The 4fπ level of LiH³⁺ at R = 3 bohr

An electron in ℝ³ has H = −½Δ − 3/r_A − 1/r_B in atomic units, with A and B fixed 3 apart. In ξ = (r_A+r_B)/3 and η = (r_B−r_A)/3, 4fπ has axial angular momentum m = 1, no node in ξ and 2 nodes in η. We enclose the 4fπ eigenvalue E.

Bounds are rounded outwards (lower ones down, upper ones up). Gaps and percentages come from the printed numbers, unless stated otherwise.

At R = 0 the level is the 4f state of charge 4, at −1/2. 2pπ, 3dπ and 4fπ never cross, so at large R they end at −9/8 (n = 2 on A), −1/2 (n = 3 on A) and −9/32 (n = 4 on A), 4fπ with parabolic numbers n₁ = 0, n₂ = 2. The united-atom series −1/2 − (1/280)R² estimates −0.5321, without proof.

With E = −(2/9)p², 2r_Ar_B(H−E) splits into
X = −∂(ξ²−1)∂ + 1/(ξ²−1) + p²(ξ²−1) − 12ξ on ξ > 1 and Y = −∂(1−η²)∂ + 1/(1−η²) + p²(1−η²) − 6η on |η| < 1.
Let α be X's lowest eigenvalue, and β Y's third. Both grow with p, and they cancel at the p of 4fπ. So any p and λ with α ≥ λ ≥ −β prove E ≥ −(2/9)p², and the reverse inequalities prove the reverse.

For a lower bound take p = 1.545 and λ = −13.55, and put ν = 12/2p = 400/103 and x = 3.09(ξ−1). Expand in Laguerre functions, f = √x e^(−x/2) Σ cₖLₖ⁽¹⁾(x), whose squared norms go as the binomials C(k+1,1). X is the diagonal 6.18(k+1) − ν(ν−1) − 12, plus D†D with D = x d/dx + x/2 − 297/103, minus 1.545/(x+6.18). D†D is a sum of squares that link neighbouring k. The last term is −1/4 plus more squares, since f²x/(x+6.18) is the minimum of (f−d)² + xd²/6.18 over a second series d with coefficients dₖ. Dropping the squares that reach k ≥ 3 can only lower X + 13.55. It leaves a diagonal tail ≥ 14.8 and this form, exact in the proof and rounded here:
−3.718c₀² + 4.924c₁² + 25.93c₂² + (2.383c₀ + 2c₁)² + 2(1.383c₁ + 3c₂)² + 0.25(c₀ − d₀)² + 0.5(c₁ − d₁)² + 0.75(c₂ − d₂)² + 0.08091(d₀ − d₁)² + 0.2427(d₁ − d₂)².
Gaussian elimination, here and below on the exact form, gives the pivots 0.331 (d₀), 2.02 (c₀), 0.802 (d₁), 1.87 (c₁), 0.913 (d₂), 7.69 (c₂). Each negative one counts an eigenvalue under λ, and with no negative pivot, α ≥ −13.55.

On series Σ (2l+1)uₗPₗ⁽¹⁾(η) of associated Legendre functions, Y − 13.55 has the form Σ C(l+1,2)[(2l+1)(l²+l−19.55)uₗ² + 6(l+2)(uₗ−uₗ₊₁)² + 2.387025(l+2)(l+3)(uₗ−uₗ₊₂)²/(2l+3)]. Dropping the squares that reach l ≥ 7 leaves a tail ≥ 36.45 and this symmetric 6×6 band matrix:
l | diagonal | to l+1 | to l+2 | pivot
1 | −28.92 | −18 | −5.729 | −28.9
2 | −92.79 | −72 | −20.46 | −81.6
3 | −11.63 | −180 | −47.74 | 46.9
4 | 692.1 | −360 | −91.14 | 132
5 | 2762 | −630 | – | 618
6 | 6850 | – | – | 5192
With 2 negative pivots, β ≥ 13.55 and E ≥ −(2/9)(1.545)² ≥ −0.5305.

For an upper bound keep every square, but set the coefficients with k ≥ 3 or l ≥ 7 to zero, which can only raise α and β. At p = 1.535, λ = −13.6 and ν = 1200/307, X + 13.6 gives
−3.880c₀² + 4.520c₁² + 25.20c₂² + (2.409c₀ + 2c₁)² + 2(1.409c₁ + 3c₂)² + 3(0.4088c₂)² + 0.25(c₀ − d₀)² + 0.5(c₁ − d₁)² + 0.75(c₂ − d₂)² + 0.08143(d₀ − d₁)² + 0.2443(d₁ − d₂)² + 0.4886d₂²,
which is about −4.0 at (d₀, c₀, d₁, c₁, d₂, c₂) = (6, 9, −2, −4, 0, 1), so α < −13.6. Y − 13.6 gives Σ C(l+1,2)[(2l+1)(l²+l−19.6)uₗ² + 6(l+2)(uₗ−uₗ₊₁)² + 2.356225(l+2)(l+3)(uₗ−uₗ₊₂)²/(2l+3)]:
l | diagonal | to l+1 | to l+2 | pivot
1 | −29.15 | −18 | −5.655 | −29.1
2 | −93.80 | −72 | −20.20 | −82.7
3 | −14.42 | −180 | −47.12 | 43.4
4 | 686.2 | −360 | −89.96 | 77.4
5 | 2905 | −630 | – | −873
6 | 8081 | – | – | 9779
With 3 negative pivots, β < 13.6 and E < −0.5236.

Keeping N Laguerre and L Legendre terms, and tuning p, gives these bounds on E. The spreads are the distances between the two bounds on α, and on β, at the true p.
N | L | α spread | β spread | lower | upper | gap/(−E) | time
0 | 0 | – | – | −1.34 | none | – | 6 ms
2 | 4 | 0.5 | 1 | −0.596 | −0.514 | 16% | 8 ms
3 | 6 | 0.002 | 0.008 | −0.52768 | −0.52727 | 0.078% | 9 ms
4 | 8 | 1×10⁻⁵ | 4×10⁻⁶ | −0.52731764 | −0.52731694 | 0.00013% | 8 ms
5 | 10 | 4×10⁻⁷ | 6×10⁻¹⁰ | −0.527317191 | −0.527317175 | 3.0×10⁻⁶% | 9 ms
The first row, with no squares, solves 4p + 6/p − 36/p² = 6.25. With long cuts but one whole group of squares omitted, the bound is −0.916 without 6(1−η) (74% too low), −0.662 without D†D (26% too low), −0.592 without p²(1−η²) (12% too low) and −0.5311 without the differences of the dₖ (0.72% too low). The estimate −0.5321 was 0.91% too low.

Uncertified, the eigenfunctions of X and Y for 4fπ have ⟨ξ⟩ = 2.330, ⟨ξ²⟩ = 6.022, ⟨η⟩ = −0.100 and ⟨η²⟩ = 0.457. So ⟨1/r_A⟩ = (2/3)(2.330 − 0.100)/(6.022 − 0.457) = 0.267, ⟨1/r_B⟩ = (2/3)(2.330 + 0.100)/(6.022 − 0.457) = 0.291. Their unrounded values give ⟨−½Δ⟩ = 0.565 and, by the virial theorem, dE/dR = −0.013.

Going through the united atom's n = 4 shell, cuts that reach a gap of 0.01% before rounding give:
level | ξ, η nodes | p | N | L | E
4sσ | 3, 0 | 1.3 | 6 | 6 | [−0.39874, −0.39871]
4pσ | 2, 1 | 1.4 | 5 | 7 | [−0.45441, −0.45440]
4pπ | 2, 0 | 1.4 | 4 | 6 | [−0.41905, −0.41901]
4dσ | 1, 2 | 1.6 | 4 | 7 | [−0.58130, −0.58124]
4dπ | 1, 1 | 1.5 | 4 | 6 | [−0.48383, −0.48379]
4dδ | 1, 0 | 1.4 | 4 | 5 | [−0.44264, −0.44262]
4fσ | 0, 3 | 1.6 | 4 | 8 | [−0.56271, −0.56268]
4fπ | 0, 2 | 1.5 | 4 | 7 | [−0.52733, −0.52731]
4fδ | 0, 1 | 1.5 | 3 | 6 | [−0.49123, −0.49121]
4fφ | 0, 0 | 1.4 | 3 | 5 | [−0.46280, −0.46278]
This proves 4dσ < 4fσ < 4fπ < 4fδ < 4dπ < 4fφ < 4pσ < 4dδ < 4pπ < 4sσ.